Anisotropic chiral Rabi model: second level of a sector

A doublet (σz = ±1, σ₊ = σ₋† = |↑⟩⟨↓|) couples to untruncated oscillators a and b. In units of a's quantum,
H = a†a + b†b + 1.5(aσ₊ + a†σ₋) + (b†σ₊ + bσ₋).
Enclose the second-lowest eigenvalue E among the states that H connects to |0,0,↓⟩ (no quanta in a, none in b).

Bounds are rounded outwards (lower ones down, upper ones up). Gaps come from the printed numbers.

aσ₊ annihilates |0,0,↓⟩, and b†σ₊ and a†σ₋ alternately generate |0,0,↓⟩, |0,1,↑⟩, |1,1,↓⟩, |1,2,↑⟩, |2,2,↓⟩, …. In this chain d(n) = ⟨n|H|n⟩ and β(n) = ⟨n−1|H|n⟩², counting sites from 0.
|j,j,↓⟩: d(2j) = j + j = 2j, β(2j) = 2.25j.
|j,j+1,↑⟩: d(2j+1) = j + (j+1) = 2j + 1, β(2j+1) = j+1.
Thus d = 0, 1, 2, 3, 4, 5, 6, 7, … and β = 0, 1, 2.25, 2, 4.5, 3, 6.75, 4, ….

For any weight q > 0, a link can lower the energy by at most qψ(n)² + (β/q)ψ(n−1)², by a completed square. So H ≥ diag R, with R(n) = d(n) − q(n) − β(n+1)/q(n+1) and q(0) = 0. For the tail, q(2j) = 1.5j and q(2j+1) = j+1 give
R(2j) = 2j − 1.5j − 1 = 0.5j − 1,
R(2j+1) = 2j + 1 − (j+1) − 1.5 = j − 1.5.
Beyond site 8, R(n) ≥ R(10) = 1.5 ≥ x = 0.164, so there the pivots of H − x, eliminated inwards by p(n) = d(n) − x − β(n+1)/p(n+1), are at least q(n). From q(9) = 5, rounding down:
p(8): 7.836 − 5/5 → 6.836
p(7): 6.836 − 9/6.836 → 5.519
p(6): 5.836 − 4/5.519 → 5.111
p(5): 4.836 − 6.75/5.111 → 3.515
p(4): 3.836 − 3/3.515 → 2.982
p(3): 2.836 − 4.5/2.982 → 1.326
p(2): 1.836 − 2/1.326 → 0.327
p(1): 0.836 − 2.25/0.327 → −6.045
p(0): −0.164 + 1/6.045 → 0.001
With one negative pivot, Sylvester's law of inertia allows at most one level below x, so E ≥ 0.164.

Cutting the chain after site 8 can only raise each level (Ritz). At x = 0.166, rounding up:
p(8): 7.834 → 7.834
p(7): 6.834 − 9/7.834 → 5.686
p(6): 5.834 − 4/5.686 → 5.131
p(5): 4.834 − 6.75/5.131 → 3.519
p(4): 3.834 − 3/3.519 → 2.982
p(3): 2.834 − 4.5/2.982 → 1.325
p(2): 1.834 − 2/1.325 → 0.325
p(1): 0.834 − 2.25/0.325 → −6.089
p(0): −0.166 + 1/6.089 → −0.001
Two are negative, so E < 0.166.

Likewise, with more digits and enough sites to converge, for levels 1 to 3:
level | uncoupled | lower | upper
1 | 0 | −0.9869 | −0.9868
2 | 1 | 0.1650 | 0.1651
3 | 2 | 1.1054 | 1.1055
Levels 2 and 3 stay at least 0.940 apart.

Levels 1 to 3 have the mean spacing D ≈ 1.05. Each row is a separate certificate, whose pivots keep more digits than the worked ones.
last site kept | lower (pivots) | upper (chain cut there) | gap/D | time
1 | −0.50 (tail) | 1.62 | 2.0 | 3 ms
2 | −0.50 (tail) | 0.70 | 1.1 | 3 ms
4 | 0.14 | 0.25 | 0.10 | 3 ms
7 | 0.1647 | 0.1661 | 0.0013 | 3 ms
9 | 0.165046 | 0.165067 | 2.0e-5 | 3 ms
12 | 0.165050639 | 0.165050654 | 1.4e-8 | 4 ms
(tail): set by the least R further out.

The uncertified eigenvector's largest weights are 37% on |0,0,↓⟩, 24% on |1,2,↑⟩ and 21% on |1,1,↓⟩, with ⟨a†a⟩ ≈ 0.789, ⟨b†b⟩ ≈ 1.07 and ⟨σz⟩ ≈ −0.432.